Cutting a 13-site piece of the square lattice into fragments: lower bounds in the Hubbard model

The sites, with one orbital each, lie on a square grid:

             1
 2   3   4   5   6   7   8
 9  10  11          12  13

The 15 nearest-neighbour bonds are 2–3–…–8, 9–10–11, 12–13, 1–5, 2–9, 3–10, 4–11, 7–12 and 8–13. The Hamiltonian is H = −t Σ hᵢⱼ + U Σ nᵢ↑nᵢ↓, where hᵢⱼ = Σσ (c†ᵢσ cⱼσ + h.c.) hops along a bond. Here t = 1 and U = 4, so energies are in units of t.

We bound E₀, the lowest energy of this finite lattice model with 13 electrons, using interacting pieces of at most six sites.

Bounds are rounded outwards (lower ones down, upper ones up, after a tiny safety margin that can shift even round values), unless marked “about”. Gaps and percentages come from the printed numbers.

From above, the best determinant found gives −6.585 and a matrix-product state of bond dimension 200 gives E₀ ≤ −7.692, with a hopping energy of −12.6. For a lower bound, put xᵢ = nᵢ − 1 and qᵢ = xᵢ²/2. Since Σxᵢ = 0, the on-site terms equal 4Σqᵢ. If H is cut into pieces, E₀ is at least the sum of their lowest eigenvalues, each taken over all electron numbers N and spins S (Anderson's bound).

Start with the bonds. Each term is shared equally among those of the 15 pieces that contain it. Like pieces share a row.

piece | how many | N, S | energy ≥
−h₁₅ + 4q₁ + (4/3)q₅ | 1 | 2, 0 | −1.07037
−h₂₃ + 2q₂ + (4/3)q₃ | 8 | 2, 0 | −1.33334
−h₂₉ + 2(q₂ + q₉) | 3 | 2, 0 | −1.23607
−h₃₄ + (4/3)(q₃ + q₄) | 3 | 2, 0 | −1.44152

So E₀ ≥ −1.07037 − 8×1.33334 − 3×1.23607 − 3×1.44152 = −19.76986. The pieces' ground states disagree: ⟨q₅⟩ is 0.111 in {1, 5} but 0.171 in {4, 5} (the symmetry-averaged trial state has 0.120). Moving a little of a term to the piece where it contributes the higher energy raises the sum.

The next table tunes the shares, then adds a free-electron piece that spans the whole graph (its minimum is −Σ|one-electron levels|), and then lets overlapping pieces trade terms Sᵢ·Sⱼ, xᵢxⱼ and longer hops that cancel in the sum. A piece that lies inside a larger one is dropped. A linking piece is a bond that those rings miss, with its neighbours if that makes at most six.

pieces | how many | sites in each | equal | tuned | free piece | trades | gap/hopping energy | seconds
bonds | 15 | 2 | −19.770 | −19.696 | −13.495 | −13.495 | 46% | 1.0
stars (a site and its neighbours) | 12 | 3–4 | −11.658 | −10.060 | −9.965 | −9.810 | 17% | 1.6
connected triples | 22 | 3 | −13.053 | −11.894 | −11.072 | −11.040 | 27% | 2.4
squares with linking pieces | 6 | 4–6 | −9.936 | −8.924 | −8.924 | −8.734 | 8.3% | 3.9
connected sets of four | 27 | 4 | −12.206 | −8.917 | −8.917 | −8.534 | 6.7% | 6.6
fused squares (joined in pairs where they share a bond) with linking pieces | 5 | 4–6 | −9.236 | −8.306 | −8.306 | −8.141 | 3.6% | 4.0
bonds with all their neighbours | 6 | 5–6 | −9.486 | −8.135 | −8.135 | −8.027 | 2.7% | 8.9

For the bonds with all their neighbours, the three steps remove 75%, 0% and 6% of the equal shares' gap. The connected sets of four end above the squares with linking pieces, although the latter have up to six sites. Without the free piece, the tuned bonds do worse than simply dropping U, which gives about −16.20.

Here is a whole certificate on the bonds with all their neighbours, with the shares from the column “tuned” rounded. A piece's slack is its mean in the trial state less its bound.

piece | copies | N, S | energy ≥ | slack
−0.03(h₁₅ + h₄₅) − 0.01(h₃₄ + h₄,₁₁) − 0.02h₅₆ + 0.11(q₁ + q₄ + q₅) + 0.01q₆ | 1 | tie, 5 to 7 electrons | −0.060 | 0.007
−0.97h₁₅ − 0.57h₄₅ − 0.98h₅₆ − 0.46h₆₇ + 3.89q₁ + 0.11q₄ + 3.76q₅ + 4.3q₆ − 0.03q₇ | 1 | 5, 1/2 | −1.765 | 0.164
−0.12h₂₃ − 0.73h₃₄ − 0.26h₃,₁₀ − 0.4h₄₅ − 0.8h₄,₁₁ − 0.38h₁₀,₁₁ − 0.11q₂ + 1.62q₃ + 4.14q₄ + 0.13q₅ + 0.46q₁₀ + 2.46q₁₁ | 1 | 5, 1/2 or 7, 1/2 | −1.426 | 0.180
−0.88h₂₃ − (h₂₉ + h₉,₁₀) − 0.26h₃₄ − 0.74h₃,₁₀ − 0.19h₄,₁₁ − 0.62h₁₀,₁₁ + 4.11q₂ + 2.38q₃ − 0.36q₄ + 4q₉ + 3.54q₁₀ + 1.54q₁₁ | 1 | 5, 1/2 or 7, 1/2 | −2.494 | 0.039
0.01(q₆ + q₇) | 1 | 2, 0 or 2, 1 | −0.001 | 0.003
−0.54h₆₇ − (h₇₈ + h₇,₁₂ + h₈,₁₃ + h₁₂,₁₃) − 0.32q₆ + 4.02q₇ + 4(q₈ + q₁₂ + q₁₃) | 1 | 5, 1/2 | −2.399 | 0.059

So E₀ ≥ −0.060 − 1.765 − 1.426 − 2.494 − 0.001 − 2.399 = −8.145. The slacks add up to 0.452, which is this certificate's gap up to rounding, and 40% of that lies in the piece on {2, 3, 4, 5, 10, 11}. The best entry in the table of all the cuts gives −8.027 ≤ E₀ ≤ −7.692.